Whole electrons as constraints: H₂PPH⁻ as the P1–P2 bond stretches, (6e, 6o)

The model geometry is Cs, with these bond lengths in Å: P1–P2 2.17; P1–H1 1.44; P2–H2, P2–H3 1.45. Angles: H2–P2–P1 105°, H1–P1–P2 91°. Dihedral: H2–P2–P1–H1 −133°. From there P1–P2 is set to r = 2.17, 4.3, 5.4 and 6.9 Å, the pieces moving rigidly. At each point H is the Coulomb Hamiltonian of 6 electrons in the 6 active orbitals of a ¹A′ CASSCF/cc-pVDZ solution, with 14 inner orbitals (11 a′, 3 a″) kept full. This finite model is defined by its integrals in double precision, and its lower bounds say nothing about the continuum.

The active orbitals are rotated to diagonalize their Löwdin population on one side of the bond, A (P1 and H1), assigned to A if that exceeds ½, and made natural within each side. At 6.9 Å, A has orbital 1 of these (Cs labels):
1 (a′): P1 3p
2 (a′): σ(P2–H2, P2–H3); P2 3p 50%, H2/H3 1s 44%
3 (a″): σ(P2–H2, P2–H3); H2/H3 1s 53%, P2 3p 45%
4 (a′): P2 3p
5 (a″): σ*(P2–H2, P2–H3); P2 3p 51%, H2/H3 1s 46%
6 (a′): σ*(P2–H2, P2–H3); H2/H3 1s 50%, P2 3p 33%

E(r) is H's lowest singlet eigenvalue, in millihartree (mEh) from −683.241 hartree, and the stretching energy is E(6.9 Å) − E(2.17 Å). Do the density-matrix lower bounds share out fractions of an electron, and what does it buy to forbid that?

Energy bounds are rounded outwards (lower ones down, upper ones up). The gaps and percentages that follow come from the printed numbers.

⟨H⟩ is linear in the one- and two-electron density matrices (the moments), so its minimum under conditions that every state obeys is a lower bound, here certified in interval arithmetic. The minimizing moments are called the optimum. With annihilators a, occupations n = a†a and their total N, ⟨B†B⟩ ≥ 0 for any linear combination B of monomials aa (D), a†a† (Q) or a†a (G). For aaa (T1) or a†aa (T2), the three-electron terms cancel in ⟨B†B + BB†⟩ ≥ 0. The moments are spin-invariant, and obey the sum rules ⟨X(N − 6)⟩ = ⟨XS_z⟩ = 0 for X = 1 or a†a.

A count K, meaning a sum of occupations with integer coefficients, has integer eigenvalues, so ⟨(K − j)(K − j − 1)⟩ ≥ 0 for every whole j. This cut is linear in the moments. It says that if ⟨K⟩ has the fractional part f, then K's variance is at least f(1 − f), where G only asks for 0.

Full CI gives a numerically exact trial state Ψ, and a stretching energy of 91.024 mEh. Each lower bound below is followed by its gap to the trial energy, as a share of that. N_A counts the active electrons on A, and is listed by its mean and variance (rounded and uncertified).
r | E ≤ | N_A in Ψ | E ≥ by DQG | its N_A | E ≥ by DQG+T1+T2 | its N_A
2.17 Å | −0.423 | 0.975, 0.410 | −2.61 (2.4%) | 0.974, 0.407 | −0.438 (0.016%) | 0.975, 0.410
4.3 Å | 83.825 | 0.925, 0.074 | 80.73 (3.4%) | 0.918, 0.080 | 83.809 (0.018%) | 0.924, 0.075
5.4 Å | 90.125 | 0.995, 0.005 | 87.70 (2.7%) | 0.993, 0.007 | 90.119 (0.0066%) | 0.995, 0.005
6.9 Å | 90.601 | 1.000, 0.000 | 88.29 (2.5%) | 1.000, 0.000 | 90.597 (0.0044%) | 1.000, 0.000
At 6.9 Å neither optimum clearly breaks the cut for N_A, but other counts can still be too sharp.

At 6.9 Å, Ψ has the leading weights |122100⟩ 0.972, |111111⟩ 0.011, |120120⟩ 0.0057, |102102⟩ 0.0036 (digits are occupations), and the mean occupations 1.00, 1.98, 1.97, 1.00, 0.03, 0.03. The DQG optimum has 1.00, 1.97, 1.97, 1.00, 0.03, 0.03. A search over coefficients 0 and ±1 now adds, at first one at a time, cuts that are violated by over 0.001 (n with no arrow counts both spins). Each line describes the optimum under the cuts above it, only the first few are shown, and a sum marked ≈ was taken before rounding. From DQG, each line's cut is the best of up to six tried.

From DQG, where E ≥ 88.29:
K = n₁ + n₂↑ + n₃↑ + n₆↓ − n₄ has the mean 1.9849 and the variance 0.0067, below 0.9849×0.0151 = 0.0149 (in Ψ, 1.9864 and 0.0140). Imposing ⟨(K − 1)(K − 2)⟩ ≥ 0 gives E ≥ 88.32, with 1.3% of the gap closed.
K = n₁ + n₄ − n₆↓ has the mean 1.9868 and the variance 0.0105, below 0.9868×0.0132 = 0.0130 (in Ψ, 1.9873 and 0.0125). Imposing ⟨(K − 1)(K − 2)⟩ ≥ 0 gives E ≥ 88.35, with 2.6% of the gap closed so far.
K = n₁ + n₂↑ + n₃↑ + n₄ + n₅↓ + n₆↓ − n₂↓ − n₃↓ − n₆↑ has the mean 2.0146 and the variance 0.0113, below 0.0146×0.9854 = 0.0144 (in Ψ, 2.0136 and 0.0165). Imposing ⟨(K − 2)(K − 3)⟩ ≥ 0 gives E ≥ 88.39, with 4.3% of the gap closed so far.
K = n₁↑ + n₂↑ + n₄↑ − n₁↓ − n₄↓ has the mean 0.9868 and the variance 0.0109, below 0.9868×0.0132 = 0.0130 (in Ψ, 0.9885 and 0.0173). Imposing ⟨K(K − 1)⟩ ≥ 0 gives E ≥ 88.43, with 6.1% of the gap closed so far.
K = n₂ + n₃↓ + n₄ + n₅ + n₆ − n₁ has the mean 3.0149 and the variance 0.0123, below 0.0149×0.9851 = 0.0147 (in Ψ, 3.0148 and 0.0146). Imposing ⟨(K − 3)(K − 4)⟩ ≥ 0 gives E ≥ 88.44, with 6.5% of the gap closed so far.

At 4.3 Å, the orbitals are 1 [P1 3p, a′], 2 [σ(P2–H2, P2–H3), a′], 3 [σ(P2–H2, P2–H3), a″], 4 [P2 3p, a′], 5 [σ*(P2–H2, P2–H3), a″] and 6 [σ*(P2–H2, P2–H3), a′], with the first on A. Ψ has the leading weights |122100⟩ 0.895, |022200⟩ 0.076, |111111⟩ 0.0099, |120120⟩ 0.0051, and the mean occupations 0.92, 1.98, 1.97, 1.08, 0.03, 0.03. The DQG optimum has 0.92, 1.97, 1.97, 1.08, 0.03, 0.03.

From DQG, where E ≥ 80.73:
K = n₂↓ + n₃↓ + n₆↑ has the mean 1.9853 and the variance 0.0124, below 0.9853×0.0147 = 0.0145 (in Ψ, 1.9867 and 0.0139). Imposing ⟨(K − 1)(K − 2)⟩ ≥ 0 gives E ≥ 80.79, with 1.9% of the gap closed.
K = n₁↑ + n₂↑ + n₄↑ has the mean 1.9865 and the variance 0.0110, below 0.9865×0.0135 = 0.0133 (in Ψ, 1.9885 and 0.0123). Imposing ⟨(K − 1)(K − 2)⟩ ≥ 0 gives E ≥ 80.84, with 3.6% of the gap closed so far.

The lower bounds after up to 25 such cuts each (at most 12 a round), with the share of each gap that the cut for N_A alone closes, and that all of them close (– if the search found none violated by over 0.001 at the start, or there was no gap):
r | DQG and cuts | N_A alone | all cuts | DQG+T1+T2 and cuts | N_A alone | all cuts
2.17 Å | −2.50 (2.3%) | – | 5.0% | −0.438 (0.016%) | – | –
4.3 Å | 80.85 (3.3%) | – | 3.9% | 83.809 (0.018%) | – | –
5.4 Å | 87.84 (2.5%) | – | 5.8% | 90.119 (0.0066%) | – | –
6.9 Å | 88.44 (2.4%) | – | 6.5% | 90.597 (0.0044%) | – | –

At 6.9 Å, DQG with cuts (7.1 s, the whole search included) is still looser than DQG+T1+T2 without (1.0 s). In this orbital space the stretching energy is at least 88.29 − (−0.423) = 88.713 mEh by DQG, and at least 90.597 − (−0.423) = 91.02 by DQG+T1+T2.